Bounds on the magnetization of the Hubbard model with exchange on a chain with four-rings and five sites per cell at n = 1

Spin-½ electrons move on an infinite one-dimensional lattice with sites A, B, C, D and E in each cell. Each cell's bonds, with the far end's cell offset in brackets, are of four types:
  α: A–D, B–D
  β: A–E, B–C(1)
  γ: C–D, D–E(1)
  δ: C–E
Coordination numbers are 2 for A and B, 3 for C and E, and 4 for D.

  H = Σ_bonds [−t T_ij + J S_i·S_j] + Σ_sites (U/2) q_i²,

with T_ij = Σ_σ (c†_iσ c_jσ + h.c.), q_i = n_i − 1 and S_i the spin at i. Here t = 1, J = 0.5 and U = 6. There is n = 1 electron per site. Let m be twice the total Sᶻ per site, and e(m) the lowest energy per site at that m. How large can m be in a ground state, with and without a field term −b m?

Bounds are rounded outwards (lower ones down, upper ones up), and the lines' intercepts down. Percentages come from the printed numbers, and the percentage of saturation is rounded up.

Lower bounds come from Anderson's argument. In a symmetry-averaged state equivalent terms have equal means, so one cell of H − 2bSᶻ has the same mean as any cluster operator h with the same total coefficient for each type of term. That mean is at least the lowest level of h over all particle numbers. The equivalent sites are A ~ B and C ~ E. The coefficients are optimized on the sites A0 C0 D0 E0, and then on A0 B0 D0 A1 C1 D1 E1, there with T_ij and S_i·S_j allowed on further pairs, in 3 s a point. Sites are named by position, so B1 is site B of cell 1. Upper bounds are from matrix-product states of bond dimension up to 56. The gap between the two is given relative to the energy 0.721 that the lowest trial state gains over uncorrelated sites, filled at random so as to minimize just the on-site terms. These have energy 0.

At m = 1/5, with sites numbered from 1 as listed, the coefficients on four sites, at b = 0.64, round to
  h = −2 T_13 − 2 T_14 − 2 T_23 − T_24 + S_1·S_3 + S_1·S_4 + S_2·S_3 + 0.5 S_2·S_4 + 6 q_1² + 4.77 q_2² + 1.23 q_4² + 3 q_3² − 2.56 Sᶻ_1 − 0.88 Sᶻ_2 − 1.68 Sᶻ_4 − 1.28 Sᶻ_3.
With 0, 1, 2, … electrons the lowest levels are about 15.00, 6.02, 0.05, −3.97, −5.380, −3.97, 0.05, 6.02, 15.00. The proved minimum gives e ≥ [−5.3800 + 0.64]/5 = −0.948.

At m = 13/15, the coefficients on four sites, at b = 1.94, round to
  h = −2 T_13 − 2 T_14 − 2 T_23 − T_24 + S_1·S_3 + S_1·S_4 + S_2·S_3 + 0.5 S_2·S_4 + 6 q_1² + 5.02 q_2² + 0.98 q_4² + 3 q_3² − 7.76 Sᶻ_1 − 4.39 Sᶻ_2 − 3.37 Sᶻ_4 − 3.88 Sᶻ_3.
The levels are about 15.00, 3.78, −4.15, −7.57, −8.834, −7.57, −4.15, 3.78, 15.00. The proved minimum gives e ≥ [−8.8339 + 1.94 × 13/3]/5 ≥ −0.086. A separate certificate, not shown, has less rounded coefficients, and its own minimum over all particle numbers gives −0.085.

The table's other lower bounds, including all those on 7 sites, come from separate certificates that are not shown. Unless stated otherwise, what follows uses the better lower bound in each row. Full polarization is m = 1. Each certificate holds at every m, as a line of slope b below e(m).
m | lower bound, 4 sites | lower bound, 7 sites | upper bound | gap | the better bound's line
0 | −1.065 | −0.802 | −0.721 | 11% | −0.802
1/5 | −0.948 | −0.757 | −0.676 | 11% | −0.844 + 0.434m
2/5 | −0.818 | −0.668 | −0.575 | 13% | −0.85 + 0.455m
3/5 | −0.603 | −0.475 | −0.418 | 7.9% | −1.252 + 1.294m
4/5 | −0.214 | −0.176 | −0.146 | 4.2% | −1.58 + 1.754m
13/15 | −0.085 | −0.059 | −0.042 | 2.4% | −1.58 + 1.754m
The fully polarized state is a single product state, with e(1) = 0.175 exactly.

Without a field, no line may lie above a trial energy at the ground state's m. Here the state with m = 0 reaches −0.721, so m ≤ (−0.721 + 0.844)/0.434 ≤ 0.29. That is 29% of saturation at most. By convexity and spin reversal e(0) is the minimum, so full polarization costs at least 0.175 + 0.721 = 0.896 and at most 0.175 + 0.802 = 0.977 per site. To beat the state with m = 13/15, saturation needs b ≥ (0.175 + 0.042)/(2/15) ≥ 1.627.

In a field, m minimizes e − bm. A line a + sm and a trial value Φ of e − bm then require a + (s − b)m ≤ Φ.
  At b = 0.4 the state with m = 1/5 reaches −0.756, so m ≤ (−0.756 + 1.252)/(1.294 − 0.4) ≤ 0.56.
  At b = 0.7 the state with m = 2/5 reaches −0.855, so m ≥ (−0.855 + 0.802)/(0 − 0.7) ≥ 0.07 and m ≤ (−0.855 + 1.252)/(1.294 − 0.7) ≤ 0.67.
  At b = 1.1 the state with m = 3/5 reaches −1.078, so m ≥ (−1.078 + 0.850)/(0.455 − 1.1) ≥ 0.35 and m ≤ (−1.078 + 1.580)/(1.754 − 1.1) ≤ 0.77.
  At b = 1.4 the state with m = 4/5 reaches −1.266, so m ≥ (−1.266 + 0.850)/(0.455 − 1.4) ≥ 0.44 and m ≤ (−1.266 + 1.580)/(1.754 − 1.4) ≤ 0.89.

Convexity also brackets the field that holds a given m between chords (lower limits under 0.01 are left out):
  m = 1/5: b ≤ (−0.418 + 0.757)/0.4 ≤ 0.85
  m = 2/5: b ≥ (−0.668 + 0.721)/0.4 ≥ 0.13 and b ≤ (−0.418 + 0.668)/0.2 ≤ 1.25
  m = 3/5: b ≥ (−0.475 + 0.676)/0.4 ≥ 0.50 and b ≤ (−0.042 + 0.475)/(4/15) ≤ 1.63
  m = 4/5: b ≥ (−0.176 + 0.418)/0.2 ≥ 1.21 and b ≤ (0.175 + 0.176)/0.2 ≤ 1.76
  m = 13/15: b ≥ (−0.059 + 0.418)/(4/15) ≥ 1.34 and b ≤ (0.175 + 0.059)/(2/15) ≤ 1.76